A waveguide of width 5 with two bulges

x | 0 | 3 | 5 | 8 | 9 | 15 | 19 | 25 | 29 | 31
ceiling | 5 | 3 | 4 | 8 | 5 | 0 | 1 | 0 | −1 | 0
floor | 0 | −2 | −3 | −2 | −2 | −4 | −5 | −4 | −5 | −5

Two hard walls run straight between these heights, and level beyond them. Bound the eigenvalues λₙ of −∇² below the continuum.

Bounds are rounded outwards (lower ones down, upper ones up), and all levels with the potential V are rounded down. Gaps and percentages come from the printed numbers.

The continuum's edge is π²/25 = 0.3947842. A cross-section of width w costs at least V = π²/w², so the lowest level of −f″ + Vf is a lower bound. Trial states f(x) times the local transverse ground state instead see W = V + (π²(a² + ab + b²)/3 + (a − b)²/4)/w², where a and b are the floor's and ceiling's slopes. So every level of −f″ + Wf is an upper bound (Born–Huang).

x | w | a, b | Ww²
0 to 3 | 5 | −2/3, −2/3 | 13π²/9 = 14.26
3 to 5 | 5 to 7 | −1/2, 1/2 | 13π²/12 + 1/4 = 10.94
5 to 8 | 7 to 10 | 1/3, 4/3 | 16π²/9 + 1/4 = 17.80
8 to 9 | 10 to 7 | 0, −3 | 4π² + 9/4 = 41.73
9 to 15 | 7 to 4 | −1/3, −5/6 | 49π²/36 + 1/16 = 13.50
15 to 19 | 4 to 6 | −1/4, 1/4 | 49π²/48 + 1/16 = 10.14
19 to 25 | 6 to 4 | 1/6, −1/6 | 109π²/108 + 1/36 = 9.989
25 to 29 | 4 | −1/4, −1/4 | 17π²/16 = 10.49
29 to 31 | 4 to 5 | 0, 1/2 | 13π²/12 + 1/16 = 10.75

At the energy edge − κ², the solution that decays on the left starts with f′/f = κ. By Sturm, a level lies lower exactly if f has a node or ends with f′/f < −κ. In unit steps, integrate with each step's least V at κ = 0.43, and with its largest W at κ = 0. The integration carries unrounded values.

to x | w there | least V | f′/f | largest W | f′/f
1 | 5 | 0.395 | 0.430 | 0.570 | 0.166
2 | 5 | 0.395 | 0.430 | 0.570 | 0.287
3 | 5 | 0.395 | 0.430 | 0.570 | 0.356
4 | 6 | 0.274 | 0.347 | 0.438 | 0.295
5 | 7 | 0.201 | 0.251 | 0.304 | 0.154
6 | 8 | 0.154 | 0.155 | 0.363 | 0.106
7 | 9 | 0.122 | 0.055 | 0.278 | −0.014
8 | 10 | 0.099 | −0.057 | 0.220 | −0.203
9 | 7 | 0.099 | −0.183 | 0.852 | 0.237
10 | 13/2 | 0.201 | −0.235 | 0.319 | 0.128
11 | 6 | 0.234 | −0.276 | 0.375 | 0.096
12 | 11/2 | 0.274 | −0.292 | 0.446 | 0.134
13 | 5 | 0.326 | −0.250 | 0.540 | 0.241
14 | 9/2 | 0.395 | −0.099 | 0.666 | 0.402
15 | 4 | 0.487 | 0.171 | 0.844 | 0.587
16 | 9/2 | 0.487 | 0.368 | 0.634 | 0.524
17 | 5 | 0.395 | 0.402 | 0.501 | 0.416
18 | 11/2 | 0.326 | 0.371 | 0.406 | 0.301
19 | 6 | 0.274 | 0.318 | 0.335 | 0.184
20 | 17/3 | 0.274 | 0.291 | 0.311 | 0.082
21 | 16/3 | 0.307 | 0.300 | 0.351 | 0.035
22 | 5 | 0.347 | 0.335 | 0.400 | 0.039
23 | 14/3 | 0.395 | 0.387 | 0.459 | 0.097
24 | 13/3 | 0.453 | 0.451 | 0.532 | 0.209
25 | 4 | 0.526 | 0.523 | 0.624 | 0.354
26 | 4 | 0.617 | 0.604 | 0.655 | 0.448
27 | 4 | 0.617 | 0.628 | 0.655 | 0.487
28 | 4 | 0.617 | 0.635 | 0.655 | 0.502
29 | 4 | 0.617 | 0.637 | 0.655 | 0.507
30 | 9/2 | 0.487 | 0.563 | 0.672 | 0.520
31 | 5 | 0.395 | 0.482 | 0.531 | 0.434

The first ends above −0.43 with no node, so no level is below 0.2098. The second fails to show binding. These and finer steps give these levels, where with V only the first is a bound:

step | levels with V | with W
1 | 0.2126, 0.3738 | unbound
1/4 | 0.2281, 0.39222 | 0.38580
1/32 | 0.2334 | 0.3750

Cutting off a lead 1.5 widths down with a Robin wall of coefficient κ leaves a tail that costs at least its threshold minus κ². So λₙ is at least the smaller of that and the cut region's n-th level, which finite elements bound by Lehmann–Goerisch. The same functions, with tails that decay at the rate κ, give upper bounds. Binding is the edge minus the upper bound.

n | κ | lower | upper | binding/edge | gap/binding
1 | 0.3302 | 0.285666 | 0.285667 | 27.6% | 0.00092%

Neumann cuts at x = 0 and 31 leave level 2 at or above 0.4176, so exactly one level lies below the edge. Of the binding energy of λ₁, in steps of 1/32, V gives 148%, and W gives 18%.